Magnetization steps of spins 1/2 on a polyhedron of 4 triangles, 3 quadrilaterals and 3 hexagons

All 13 sites have spin s = 1/2. H = Σ J Sᵢ·Sⱼ over 21 bonds:
J = 1 on the path 1–2–…–13, 1–3, 1–10, 2–7, 4–13, 5–12, 6–12, 8–12, 9–12, 11–13
Bound the lowest energy E(S) of each total spin. With M the total Sᶻ, which M are provably the ground state's in H − hM?

Bounds on E(S) are rounded outwards (lower ones down, upper ones up), and the largest ε is rounded up. Gaps, steps and percentages come from the printed numbers.

The polarized state has E(13/2) = 21×0.25 = 5.25. A magnon Σ uᵢS⁻ᵢ lowers this by ε if εuᵢ = Σⱼ J sⱼ(uᵢ − uⱼ). Here Σⱼ J sⱼ is 1.5 on {1…11,13} and 3 on {12}, which leads to ε(ε − 2)³(ε³ − (9/2)ε² + (23/4)ε − 17/8)²(ε³ − 6ε² + (19/2)ε − 13/4) = 0. The largest ε is the top root of ε³ − 6ε² + (19/2)ε − 13/4, just under 3.629. Magnons are bosons whose hard cores and SᶻSᶻ repulsion (J > 0) only raise the energy, so E(13/2 − k) ≥ 5.25 − 3.629k, and ε is the saturation field.

For S = 5/2, split H − (5/2)M into solvable pieces, whose minima add up to a lower bound. S(A) sums the spins on the sites A, and a ⊗ b → c gives the sizes of two spins and of their sum. M′ is a piece's own M:
  S₁·S₁₀ − M′ is least at 1/2 ⊗ 1/2 → 0: −3/4 − 1×0 = −3/4; likewise S₂·S₇ and S₃·S₄
  (1/6) S₅·S₆ − (1/6)M′ is least at 1/2 ⊗ 1/2 → 0: (1/6)×(−3/4) − (1/6)×0 = −1/8; likewise S₈·S₉ and S₁₁·S₁₃
  S₄·S(5,13) − (3/2)M′ is least at 1/2 ⊗ 1 → 1/2: −1 − (3/2)×(1/2) = −7/4; likewise S₇·S(6,8) and S₁₀·S(9,11)
  (1/6) S₁₂·S(5,6,8,9,11,13) is least at 1/2 ⊗ 3 → 5/2: (1/6)×(−2) = −1/3
  (1/2) S(1,2,3)² − (3/2)M′ is least at spin 1/2: (1/2)×(3/4) − (3/2)×(1/2) = −3/8
  (5/12) S(5,6,12)² − (5/6)M′ is least at spin 1/2: (5/12)×(3/4) − (5/6)×(1/2) = −5/48; likewise S(8,9,12)² and S(11,12,13)²
Bonds in several pieces get their full J: 5/6 + 1/6 = 1 on 5–6, 5–12 (and bonds equivalent by symmetry). The pieces' fields total 3/2 + 1 = 5/2 on 1, 2, 3, 4, 7, 10; 3/2 + 5/6 + 1/6 = 5/2 on 5, 6, 8, 9, 11, 13; 3×5/6 = 5/2 on 12. Subtract the squares' s(s+1) terms, 63/16. The sum is −3×3/4 − 3×1/8 − 3×7/4 − 1/3 − 3/8 − 3×5/48 − 63/16 = −77/6, so at M = S, E(S) ≥ −77/6 + (5/2)S.

A moment bound minimizes ⟨H⟩ requiring only ⟨O†O⟩ ≥ 0 for spin polynomials O of a given degree (at degree 3, scalars and vectors on connected sites), and that S² acts as S(S+1) in the moments used. From degree 2 it also uses two facts about a sector's lowest state: ⟨[H, Sᵢ·Sⱼ×Sₖ]⟩ = 0, and ⟨[O, [H, O]]⟩ ≥ 0 for O = Σ c Sᵢ·Sⱼ. At S = 5/2 the sizes are 17 (<0.1 s), 397 (0.4 s) and 1365 (2 s) moments. Certified bounds on E(S), with the pieces retuned for each S:
S | multiplets | magnons ≥ | pieces ≥ | degree 1 ≥ | degree 2 ≥ | degree 3 ≥ | trial ≤
11/2 | 12 | 1.621 | 1.295 | −4.834 | 1.621 | 1.621 | 1.622
9/2 | 65 | −2.008 | −1.448 | −7.026 | −0.908 | −0.791 | −0.757
7/2 | 208 | −5.637 | −4.064 | −8.714 | −3.135 | −2.966 | −2.854
5/2 | 429 | −9.266 | −6.584 | −9.872 | −4.949 | −4.856 | −4.816
3/2 | 572 | −12.895 | −6.750 | −10.541 | −5.901 | −5.755 | −5.651
1/2 | 429 | −16.524 | −6.750 | −10.771 | −6.282 | −6.104 | −5.997

Relative to the spectrum's width, about 5.25 + 5.997 = 11.247, the worst gaps to the trial energies are 94% for magnons (at S = 1/2), 16% for pieces (at S = 5/2), 57% for degree 1 (at S = 11/2), 2.5% for degree 2 (at S = 1/2) and 1.0% for degree 3 (at S = 7/2).

M = S is lowest wherever its trial energy − hS is below the lower bound − hS′ of every other spin S′. That proves these steps below saturation:
  M = 1/2 between h = 0 and −5.755 + 5.997 = 0.242
  M = 3/2 between h = −5.651 + 6.104 = 0.453 and −4.856 + 5.651 = 0.795
  M = 5/2 between h = −4.816 + 5.755 = 0.939 and −2.966 + 4.816 = 1.85
  M = 7/2 between h = −2.854 + 4.856 = 2.002 and −0.791 + 2.854 = 2.063
  M = 9/2 between h = −0.757 + 2.966 = 2.209 and 1.621 + 0.757 = 2.378
  M = 11/2 between h = 1.622 + 0.791 = 2.413 and 5.25 − 1.622 = 3.628
The widest of these, at 11/13 of the full M, spans 33% of the saturation field.